Free energy of the four-state Potts model with couplings of both signs on the kagome lattice with two types of bond

The infinite kagome lattice has sites A, B and C in each cell (x,y). With a bare letter meaning cell 0, the bonds of type 1 are the translates of A–B, A–B(−1,0), A–C and A–C(0,−1); those of type 2 are the translates of B–C and B–C(1,−1). Each site has one of the colours a, b, c, d, and δᵢⱼ is 1 for equal colours and 0 otherwise. The Boltzmann weight has a factor 4^δᵢⱼ for each bond of type 1 and (10/11)^δᵢⱼ for each bond of type 2. Z sums these weights on a box of N sites with free boundaries. Bound p = lim (ln Z)/N, which is −βf per site.

Bounds are rounded outwards (lower ones down, upper ones up). Gaps and percentages come from the printed numbers.

Give the states a, b, c, d independent probabilities (46/49, 1/49, 1/49, 1/49) on A; (11/14, 1/14, 1/14, 1/14) on B and C. By Gibbs–Bogoliubov, p is at least any state's entropy plus its mean log weight, here 0.60253 + 0.98931 ln 4 + (62/147) ln(10/11), so p ≥ 1.9338.

Order the sites by y, then x, then letter, and write the weight as a product of one factor W per site, which depends on that site and on a few earlier ones, its shield. Summing over the last site turns its W into a number R(shield), and so on backwards, so each site multiplies Z by between min R and max R. Moving a positive factor from some sites in one W to their translates in another leaves p unchanged, and can make R more even. Each site is numbered 0, and its shield 1, 2, … is the first k of its list.
A: B(−1,0), C(0,−1), C(1,−1), C(−1,0), C(2,−1), C(−2,0), C(3,−1)
B: A, C(1,−1), C(2,−1), C(3,−1), C(−1,0), C(4,−1), C(−2,0)
C: B, A, C(−1,0), C(−2,0), C(1,−1), C(2,−1), C(−3,0)
Shield states are listed up to permuting the colours.

With nothing moved, only the sites that interact with site 0 matter.
A: W = 4^(δ₀₁ + δ₀₂), so R(aa) = 16 + 3 = 19, R(ab) = 2×4 + 2 = 10.
B: W = 4^δ₀₁ · (10/11)^δ₀₂, so R(aa) = 40/11 + 3 = 73/11, R(ab) = 4 + 10/11 + 2 = 76/11.
C: W = 4^δ₀₂ · (10/11)^δ₀₁, so R(aa) = 40/11 + 3 = 73/11, R(ab) = 10/11 + 4 + 2 = 76/11.
Hence 10 × 73/11 × 73/11 ≤ e^(3p) ≤ 19 × 76/11 × 76/11, and 2.029 ≤ p ≤ 2.271.

At k = 2, move factors from 1,2 of A to 0,2 of B and 1,2 of C to 0,1 of B.
A: W = 4^(δ₀₁ + δ₀₂) · (7/13)^δ₁₂, so R(aa) = 112/13 + 3×7/13 = 133/13, R(ab) = 2×4 + 2 = 10.
B: W = 4^δ₀₁ · (10/11)^δ₀₂ · (13/7)^δ₀₂ · (20/21)^δ₀₁, so R(aa) = 6.432 + 3 = 9.432, R(ab) = 3.810 + 1.688 + 2 = 7.498.
C: W = 4^δ₀₂ · (10/11)^δ₀₁ · (21/20)^δ₁₂, so R(aa) = 42/11 + 3×21/20 = 1533/220, R(ab) = 10/11 + 4 + 2 = 76/11.
Hence, rounding outwards, 10 × 7.497 × 76/11 ≤ e^(3p) ≤ 133/13 × 9.432 × 1533/220, and 2.083 ≤ p ≤ 2.171.

At k = 3, move factors from 1,2 of A to 0,2 of B; 1,3 of A to 0,3 of B; 2,3 of A to 3,0 of C; 1,2 of B to 0,3 of A and 1,2 of C to 0,1 of B.
A: W = 4^(δ₀₁ + δ₀₂) · (9/17)^δ₁₂ · (11/12)^(δ₁₃ + δ₂₃) · (14/11)^δ₀₃, so R(aaa) = 154/17 + 3×121/272 = 2827/272, R(aab) = 144/17 + 126/187 + 2×9/17 = 1908/187, R(aba) = R(abb) = 14/3 + 11/3 + 2×11/12 = 61/6, R(abc) = 2×4 + 14/11 + 1 = 113/11.
B: W = 4^δ₀₁ · (10/11)^δ₀₂ · (17/9)^δ₀₂ · (12/11)^δ₀₃ · (11/14)^δ₁₂ · (22/23)^δ₀₁, so R(aaa) = 5.631 + 3×0.786 = 7.989, R(aab) = 5.162 + 0.857 + 2×0.786 = 7.591, R(aba) = 4.174 + 1.717 + 2 = 7.891, R(abb) = 3.826 + 1.873 + 2 = 7.699, R(abc) = 3.826 + 1.717 + 1.091 + 1 = 7.634.
C: W = 4^δ₀₂ · (10/11)^δ₀₁ · (12/11)^δ₀₃ · (23/22)^δ₁₂, so R(aaa) = 4.1473 + 3×1.0455 ≈ 7.284, R(aab) = 3.8017 + 1.1405 + 2×1.0455 ≈ 7.033, R(aba) = 0.992 + 4.000 + 2 = 6.992, R(abb) = 0.909 + 4.364 + 2 = 7.273, R(abc) = 0.909 + 4.000 + 1.091 + 1 = 7.000.
Hence, rounding outwards, 61/6 × 7.590 × 6.991 ≤ e^(3p) ≤ 2827/272 × 7.989 × 7.284, and 2.096 ≤ p ≤ 2.135.

At k = 4, move factors from 1,2 of A to 0,2 of B; 1,3 of A to 0,3 of B; 1,4 of A to 1,0 of C; 2,3 of A to 3,0 of C; 1,2 of B to 0,3 of A; 2,3 of C to 0,4 of A and 1,2 of C to 0,1 of B.
A: W = 4^(δ₀₁ + δ₀₂) · (11/21)^δ₁₂ · (23/25)^δ₁₃ · (36/37)^δ₁₄ · (12/13)^δ₂₃ · (23/18)^δ₀₃ · (29/28)^δ₀₄, so R(aaaa) = 9.165 + 3×0.433 ≈ 10.46, R(aaab) = 10.44, R(aaba) = 10.12, R(aabb) = 10.12, R(aabc) = 10.12, R(abaa) = 10.11, R(abab) = 10.35, R(abac) = 10.26, R(abba) = 3.72 + 4.59 + 2×0.90 = 10.11, R(abbb) = 10.42, R(abbc) = 10.29, R(abca) = 10.14, R(abcb) = 10.42, R(abcc) = 10.32, R(abcd) = 10.31.
B: W = 4^δ₀₁ · (10/11)^δ₀₂ · (21/11)^δ₀₂ · (25/23)^δ₀₃ · (18/23)^δ₁₂ · (33/34)^δ₀₁, so R(aaaa) = R(aaab) = 5.7317 + 3×0.7826 ≈ 8.080, R(aaba) = R(aabb) = R(aabc) = 5.2732 + 0.8507 + 2×0.7826 ≈ 7.689, R(abaa) = R(abab) = R(abac) = 4.2199 + 1.7355 + 2 ≈ 7.955, R(abba) = R(abbb) = R(abbc) = 3.8824 + 1.8865 + 2 ≈ 7.769, and otherwise R = 7.705.
C: W = 4^δ₀₂ · (10/11)^δ₀₁ · (37/36)^δ₀₁ · (13/12)^δ₀₃ · (28/29)^δ₂₃ · (34/33)^δ₁₂, so R(aaaa) = R(aaab) = 4.0277 + 3×0.9948 ≈ 7.012, R(aaba) = R(aabb) = R(aabc) = 3.851 + 1.116 + 2×1.030 = 7.027, R(abaa) = R(abab) = R(abac) = 1.012 + 4.000 + 2 = 7.012, R(abba) = R(abbb) = R(abbc) = 0.9021 + 4.1839 + 2×0.9655 = 7.017, and otherwise R = 7.018.
Hence, rounding outwards, 10.10 × 7.689 × 7.011 ≤ e^(3p) ≤ 10.47 × 8.080 × 7.028, and 2.099 ≤ p ≤ 2.130.

Next, arbitrary moved factors are optimized for each side separately, the lower one by a local search. The upper bound is then the Markov entropy decomposition, which replaces the entropy per site by that of a site given its shield. Gaps are relative to Δ = p − 1.8325, the gain over uniformly random states, which is 0.277 at the midpoint of the best bounds.
k | shield states | p ≥ | p ≤ | gap/Δ | time
2 | 6 | 2.086 | 2.167 | 29% | 0.2 s
3 | 15 | 2.102 | 2.129 | 9.7% | 0.2 s
4 | 45 | 2.104 | 2.122 | 6.5% | 0.3 s
5 | 153 | 2.1079 | 2.1126 | 1.7% | 0.4 s
6 | 561 | 2.1086 | 2.1109 | 0.83% | 2 s
7 | 2,145 | 2.10901 | 2.10993 | 0.33% | 31 s

Adding C(2,−1) for A, C(−1,0) for B and C(1,−1) for C at k = 5 divides the gap by 3.8, while adding C(−1,0) for A, C(3,−1) for B and C(−2,0) for C at k = 4 removes 33% of it. The Bethe approximation, 2.1171, lies 2.6% of Δ above the best upper bound. At k = 6, the upper bound is 2.271 with nothing moved, no better with one-site factors, 2.1145 with pairs, 2.1111 with triples and 2.1109 with four-site factors, as with all factors.

The local distribution that attains the k = 7 upper bound has, uncertified, ⟨δᵢⱼ⟩ = 0.569 on type 1 and ⟨δᵢⱼ⟩ = 0.377 on type 2, against 0.742 and 0.633 in the product state. With the weight (10/11)^(δᵢⱼ) changed to w^(δᵢⱼ), the bounds on p are these.
w | product state ≥ | k = 6 ≥ | k = 6 ≤
3/4 | 1.856 | 2.0643 | 2.0655
5/6 | 1.897 | 2.0878 | 2.0896
7/8 | 1.917 | 2.0993 | 2.1013
10/11 | 1.933 | 2.1086 | 2.1109
11/10 | 2.020 | 2.1583 | 2.1630
6/5 | 2.063 | 2.1830 | 2.1895